Bottom of the lowest band, from local energies, in a simple cubic lattice with space group P4₁32

A particle in the infinite continuum has H = −∇² + V, where

V = −0.1 C₁ − 0.2 C₂
C₁ = sin(x + y) + sin(x − y) + cyclic
C₂ = cos x cos y cos z − sin x sin y sin z

Lengths are in units of a/2π and energies of (2πħ/a)²/2m, for a cube of side a. Reciprocal vectors G = (h, j, l) have integer entries, and |G|² = h² + j² + l². Bound the least energy E₀, which is measured from V's mean. “+ cyclic” adds the two images, under x → y → z → x, of all the terms before it in its sum.

Bounds are rounded outwards (lower ones down, upper ones up). Percentages come from the printed numbers.

Term by term V ≥ −(0.1×6 + 0.2×2) = −1, and subdividing the cell proves V ≥ v = −0.366. To improve on E₀ ≥ −0.366, write H = (∇ + ∇S)†·(∇ + ∇S) + ε, with S real and periodic. Here ε = V + ∇²S − |∇S|² is the local energy of exp(−S). The first term is nonnegative and annihilates exp(−S), so min ε ≤ E₀ ≤ max ε (Barta).

Build S from C₁ and C₂. Each symmetrized wave C below has −∇²C = tC, so its coefficient in ∇Cᵢ·∇Cⱼ is that in CᵢCⱼ times (tᵢ + tⱼ − t)/2.

wave | t | size at most
C₁ | 2 | 6
C₂ | 3 | 2
C₃ = sin 2x sin y − sin 2x cos z + cyclic | 5 | 6
C₄ = sin 2x cos y sin z + cyclic | 6 | 3
C₅ = cos(2x + 2y) + cos(2x − 2y) + cyclic | 8 | 6
C₆ = cos 2x sin 2y sin z + sin 2x cos 2y cos z + cyclic | 9 | 6
C₇ = sin 2x sin 2y sin 2z | 12 | 1

C₁² = 3 + 4 C₄ − (1/2) C₅, so |∇C₁|² = 6 − 4 C₄ + C₅
C₁C₂ = −(1/2) C₃ + (1/2) C₆, so ∇C₁·∇C₂ = −C₆
C₂² = 1/4 + (1/8) C₅ − (1/4) C₇, so |∇C₂|² = 3/4 − (1/8) C₅ + (3/4) C₇

For S = s₁C₁ + s₂C₂, ε has mean −6 s₁² − 0.75 s₂², and its terms include C₁ times −0.1 − 2 s₁ and C₂ times −0.2 − 3 s₂.

The coefficients −0.05 and −1/15 would make ∇²S cancel V. Tuned for a term-by-term estimate, S = −0.05 C₁ − 0.067 C₂ gives
ε = −0.01836675 + 0.001 C₂ + 0.01 C₄ − 0.001938875 C₅ + 0.0067 C₆ − 0.00336675 C₇.
The waves add up to at most 0.08720 in size, so E₀ ≥ −0.1056.

Tuned for the true minimum, S = −0.048 C₁ − 0.065 C₂ gives
ε = −0.01699275 − 0.004 C₁ − 0.005 C₂ + 0.009216 C₄ − 0.001775875 C₅ + 0.00624 C₆ − 0.00316875 C₇.
At (0, 0, 0), ε ≈ −0.0326, and subdivision proves −0.0340 ≤ ε ≤ 0.016 everywhere.

Since min ε is concave in S, it can be maximized numerically, and then proved by subdivision. The listed waves join S in order of their terms' sizes in the last ε above. The shortfall is measured from the upper end of −0.0182282 ≤ E₀ ≤ −0.0182281, which Ritz's method and a Schur complement give in 669 fully symmetric functions (the ground state is positive, so it has that symmetry).

waves in S | rounded coefficients of C₁, C₂ | E₀ ≥ | relative shortfall | time
C₁ and C₂ | −0.048, −0.065 | −0.0339 | 86% | 0.2 s
+ C₄, C₆ | −0.049, −0.066 | −0.0292 | 60% | 0.8 s
+ C₃, C₅, C₇ | −0.050, −0.067 | −0.01903 | 4.4% | 0.5 s
+ 7 more from the previous row's ε | −0.050, −0.067 | −0.018301 | 0.40% | 0.7 s

Add one wave to C₁ and C₂ and optimize again. C₅ with a rounded coefficient of −0.00035 gives E₀ ≥ −0.0327 (removing 7.7% of the shortfall) and C₆ with 0.00068 gives −0.0292 (30%). C₃, C₄ and C₇ each remove little or nothing.

Second-order perturbation theory gives −0.1²×3/2 − 0.2²×(1/4)/3 ≈ −0.0183333, which is provably too low, by about 0.58% of |E₀|.